Two-electron density-matrix bounds for triplet dichlorocarbene (CCl₂), (14e, 10o)

The model geometry, chosen for the triplet, is C2v, with these bond lengths in Å: each C–Cl 1.68. Angle: Cl1–C–Cl2 128°. H is the Coulomb Hamiltonian of 14 electrons in the 10 natural orbitals of a ³B₁ CASSCF/def2-SVP solution, with 13 inner orbitals (6 a₁, 1 a₂, 1 b₁, 5 b₂) kept full. This finite model is defined by its integrals in double precision, and its lower bounds say nothing about the continuum.

Orbitals (C2v labels; main atomic weights):
1 (a₂): nonbonding π; Cl 3p 100%
2 (b₂): nonbonding; Cl 3p 99%
3 (b₁): π(C–Cl); Cl 3p 86%, C 2p 14%
4 (a₁): in-plane π(C–Cl); Cl 3p 88%, C 2p 9%
5 (a₁): σ(C–Cl); Cl 3p 54%, C 2s 37%
6 (b₂): σ(C–Cl); Cl 3p 64%, C 2p 34%
7 (b₁): π*(C–Cl); C 2p 85%, Cl 3p 14%
8 (a₁): on C; C 2p 55%, C 2s 28%
9 (a₁): σ*(C–Cl); Cl 3p 40%, C 2p 27%, C 2s 25%
10 (b₂): σ*(C–Cl); C 2p 51%, Cl 3p 34%

The determinant Φ with occupations |2222221100⟩ and unpaired spins up lies at −956.4263 hartree. E is H's lowest triplet eigenvalue, in millihartree (mEh) from there, and −E will be called the correlation energy. How closely does each positivity condition bound E, and what does it forbid?

Energy bounds are rounded outwards (lower ones down, upper ones up). The gaps and percentages that follow come from the printed numbers, and are rounded down where marked ≥.

⟨H⟩ is linear in the one- and two-electron density matrices (the moments), so its minimum under conditions that every state obeys is a lower bound, here certified in interval arithmetic. The minimizing moments are called the optimum. With annihilators a, occupations n = a†a and their total N, ⟨B†B⟩ ≥ 0 for any linear combination B of monomials aa (D), a†a† (Q) or a†a (G). For aaa (T1) or a†aa (T2), the three-electron terms cancel in ⟨B†B + BB†⟩ ≥ 0. With S_z = S = 1, the sum rules are ⟨X(N↑ − 8)⟩ = ⟨X(N↓ − 6)⟩ = ⟨XS₊⟩ = 0 for X = 1 or a†a. They fix 28 ↑↑, 48 ↑↓ and 15 ↓↓ electron pairs, and 1, 8 and 6 hole pairs. The 1,936 distinct moments fill blocks of these sizes.
operators | A₁ | A₂ | B₁ | B₂
D, Q, ΔS_z = 0 | 30 | 20 | 22 | 28
D, Q, ΔS_z = ±1 | 10 | 10 | 11 | 14
G, ΔS_z = 0 | 60 | 40 | 44 | 56
G, ΔS_z = ±1 | 30 | 20 | 22 | 28
T1, ΔS_z = ±1/2 | 114 | 111 | 108 | 117
T1, ΔS_z = ±3/2 | 26 | 34 | 30 | 30
T2, ΔS_z = ±1/2 | 382 | 343 | 344 | 381
T2, ΔS_z = ±3/2 | 114 | 111 | 108 | 117

H couples Φ by V = 140 mEh to a function with occupations |2222111111⟩ that lies Δ = 1746 above it, so those two alone reach about Δ/2 − √(V² + Δ²/4) = −11. Full CI (1,748 ³B₁ functions) gives a state Ψ with the leading weights |2222221100⟩ 0.958, |2222111111⟩ 0.0067, |2222021120⟩ 0.0038, |2222201102⟩ 0.0034, |2222121110⟩ 0.0033, |2212212101⟩ 0.0024 and occupations 1.996, 1.996, 1.993, 1.993, 1.975, 1.970, 1.008, 1.005, 0.037, 0.027. Ψ proves E ≤ −57.0807 and is numerically exact, so a lower bound's gap to that is its own slack. Among cheaper upper bounds, CISD (160 functions) gives −54.6, CISDT (656 functions) gives −56.16 and CISDTQ (1,351 functions) gives −57.035, with excitations counted by orbital occupations.

In the ladder, Pauli caps each spin orbital at one electron. An eigenvalue is the least value of a condition's mean square over B with coefficients of norm 1, and the last column has those below −10⁻⁵ of the next two conditions, at each optimum.
conditions | E ≥ | gap | gap over −E | seconds | eigenvalues
D | −13379 | 13321.9193 | 23339% | 2.4 | Q −5.9, G −42
D+Pauli | −10288 | 10230.9193 | 17924% | 1.9 | Q −1.0, G −12
DQ | −267 | 209.9193 | 368% | 2.4 | G −0.78, T1 −0.18
DG | −74.44 | 17.3593 | 30% | 2.8 | Q −0.021, T1 −0.014
DQG | −63.07 | 5.9893 | 10% | 2.9 | T1 −0.0035, T2 −0.0065
DQG+T1 | −60.56 | 3.4793 | 6.1% | 6.0 | T2 −0.0030
DQG+T2 | −57.2778 | 0.1971 | 0.35% | 48 | –
DQG+T1+T2 | −57.2778 | 0.1971 | 0.35% | 50 | –

D alone lets orbital 6 [σ(C–Cl)] hold 6.35 electrons, and Pauli closes 23% of the D gap.

The D+Pauli optimum violates Q, for example on orbital 1 [nonbonding π]. For B = a†₁↑a†₁↓, B†B = (1−n₁↑)(1−n₁↓) = 1 − n₁↑ − n₁↓ + n₁↑n₁↓ has the rounded mean 0.000 in Ψ, but −1.000 in that optimum. In all, Q closes 98% of the D+Pauli gap. Imposing this inequality alone gains next to nothing.

The DQ optimum violates G, for example on orbitals 2 [nonbonding] and 7 [π*(C–Cl)]. For B = a†₇↑a₂↓, B†B = n₂↓(1−n₇↑) = n₂↓ − n₂↓n₇↑ has the mean 0.003 in Ψ, but −0.050 in that optimum. In all, G closes 97% of the DQ gap. Imposing this inequality alone gains next to nothing. All of G on these 2 orbitals gains next to nothing.

The DG optimum violates Q, for example on orbitals 5 [σ(C–Cl)] and 9 [σ*(C–Cl)]. For B = a†₅↓a†₉↑, B†B = (1−n₅↓)(1−n₉↑) = 1 − n₅↓ − n₉↑ + n₅↓n₉↑ has the mean 0.006 in Ψ, but −0.005 in that optimum. In all, Q closes 65% of the DG gap. Imposing this inequality alone gives E ≥ −74.19, or 2.2% of the gain from Q. All of Q on these 2 orbitals gives E ≥ −73.58, or 7.6% of that gain.

The DQG optimum violates T1, for example on orbitals 6 [σ(C–Cl)], 8 [on C] and 9, 10 [σ*(C–Cl)]. Take B₁ = a₁₀↓a₉↓a₆↓ and B₂ = a₁₀↓a₈↓a₆↓ (braces are anticommutators).
rounded mean of | Ψ | DQG
{B₁†, B₁} = n₆↓n₉↓n₁₀↓ + (1−n₆↓)(1−n₉↓)(1−n₁₀↓) = 1 − n₆↓ − n₉↓ − n₁₀↓ + n₆↓n₉↓ + n₆↓n₁₀↓ + n₉↓n₁₀↓ | 0.0020 | −0.0001
{B₂†, B₂} = n₆↓n₈↓n₁₀↓ + (1−n₆↓)(1−n₈↓)(1−n₁₀↓) | 0.0048 | −0.0003
{B₁†, B₂} = [n₆↓n₁₀↓ − (1−n₆↓)(1−n₁₀↓)]a†₉↓a₈↓ = −(1 − n₆↓ − n₁₀↓)a†₉↓a₈↓ | 0.0019 | 0.0028
The last column's −0.0003 for B₂ is already impossible, and the cross term makes it worse. For B = B₁ − B₂, ⟨B†B + BB†⟩ = −0.0001 − 0.0003 − 2×0.0028 = −0.0060, against 0.0030 in Ψ. In all, T1 closes 42% of the DQG gap. Imposing this 2×2 block alone gives E ≥ −62.95, or 4.8% of the gain from T1. All of T1 on these 4 orbitals gives E ≥ −62.94, or 5.2% of that gain.

The DQG optimum violates T2, for example on orbitals 1 [nonbonding π], 5 [σ(C–Cl)], 7 [π*(C–Cl)] and 9 [σ*(C–Cl)]. Take B₁ = a†₉↑a₅↓a₁↓ and B₂ = a†₇↑a₇↓a₁↓.
rounded mean of | Ψ | DQG
{B₁†, B₁} = n₁↓n₅↓(1−n₉↑) + (1−n₁↓)(1−n₅↓)n₉↑ = n₉↑ + n₁↓n₅↓ − n₁↓n₉↑ − n₅↓n₉↑ | 0.9711 | 0.9686
{B₂†, B₂} = n₁↓(1−n₇↑)n₇↓ + (1−n₁↓)n₇↑(1−n₇↓) | 0.0035 | 0.0035
{B₁†, B₂} = −[n₁↓ + (1−n₁↓)]a†₅↓a†₇↑a₉↑a₇↓ = −a†₅↓a†₇↑a₉↑a₇↓ | −0.0479 | −0.0626
In the last column the cross term's size exceeds the Cauchy–Schwarz limit √(0.9686×0.0035) = 0.0582. For B = B₁ + 13B₂, ⟨B†B + BB†⟩ = 0.9686 + 169×0.0035 − 26×0.0626 = −0.0675, against 0.3172 in Ψ. In all, T2 closes 97% of the DQG gap. Imposing this 2×2 block alone gains next to nothing. All of T2 on these 4 orbitals gains next to nothing.

The DQG+T1 optimum violates T2, for example on orbitals 2 [nonbonding] and 7 [π*(C–Cl)]. For B = a†₂↓a₇↓a₇↑, {B†, B} = (1−n₂↓)n₇↑n₇↓ + n₂↓(1−n₇↑)(1−n₇↓) = n₂↓ − n₂↓n₇↑ − n₂↓n₇↓ + n₇↑n₇↓ has the mean 0.0005 in Ψ, but −0.0002 in that optimum. In all, T2 closes 94% of the DQG+T1 gap. Imposing this inequality alone gains next to nothing. All of T2 on these 2 orbitals gains next to nothing.

The optima's moments, here and above, are uncertified. In this selection, n with no arrow counts both spins, and S is an orbital's spin.
rounded mean of | Ψ | DQG+T1+T2 | DQG+T1 | DQG | DQ
n₁ | 1.996 | 1.996 | 1.994 | 1.995 | 1.941
n₂ | 1.996 | 1.996 | 1.993 | 1.994 | 1.875
n₃ | 1.993 | 1.993 | 1.992 | 1.991 | 1.870
n₄ | 1.993 | 1.993 | 1.991 | 1.991 | 1.888
n₅ | 1.975 | 1.974 | 1.973 | 1.971 | 1.875
n₆ | 1.970 | 1.969 | 1.968 | 1.968 | 1.846
n₇ | 1.008 | 1.009 | 1.008 | 1.007 | 1.073
n₈ | 1.005 | 1.005 | 1.008 | 1.008 | 1.205
n₉ | 0.037 | 0.037 | 0.041 | 0.044 | 0.263
n₁₀ | 0.027 | 0.027 | 0.030 | 0.032 | 0.164
a†₉↑a†₉↓a₅↓a₅↑ | −0.062 | −0.062 | −0.068 | −0.075 | −0.193
a†₁₀↑a†₁₀↓a₆↓a₆↑ | −0.058 | −0.059 | −0.062 | −0.067 | −0.258
a†₉↑a†₉↓a₆↓a₆↑ | −0.041 | −0.041 | −0.039 | −0.040 | 0.008
S₇·S₈ | 0.243 | 0.243 | 0.242 | 0.242 | 0.159
S₆·S₁₀ | −0.006 | −0.006 | −0.007 | −0.007 | 0.001

So −57.2778 ≤ E ≤ −57.0807. CISD provably holds at least 54.6/63.07 ≥ 86.5% of the correlation energy by DQG, and 54.6/57.2778 ≥ 95.3% by DQG+T1+T2.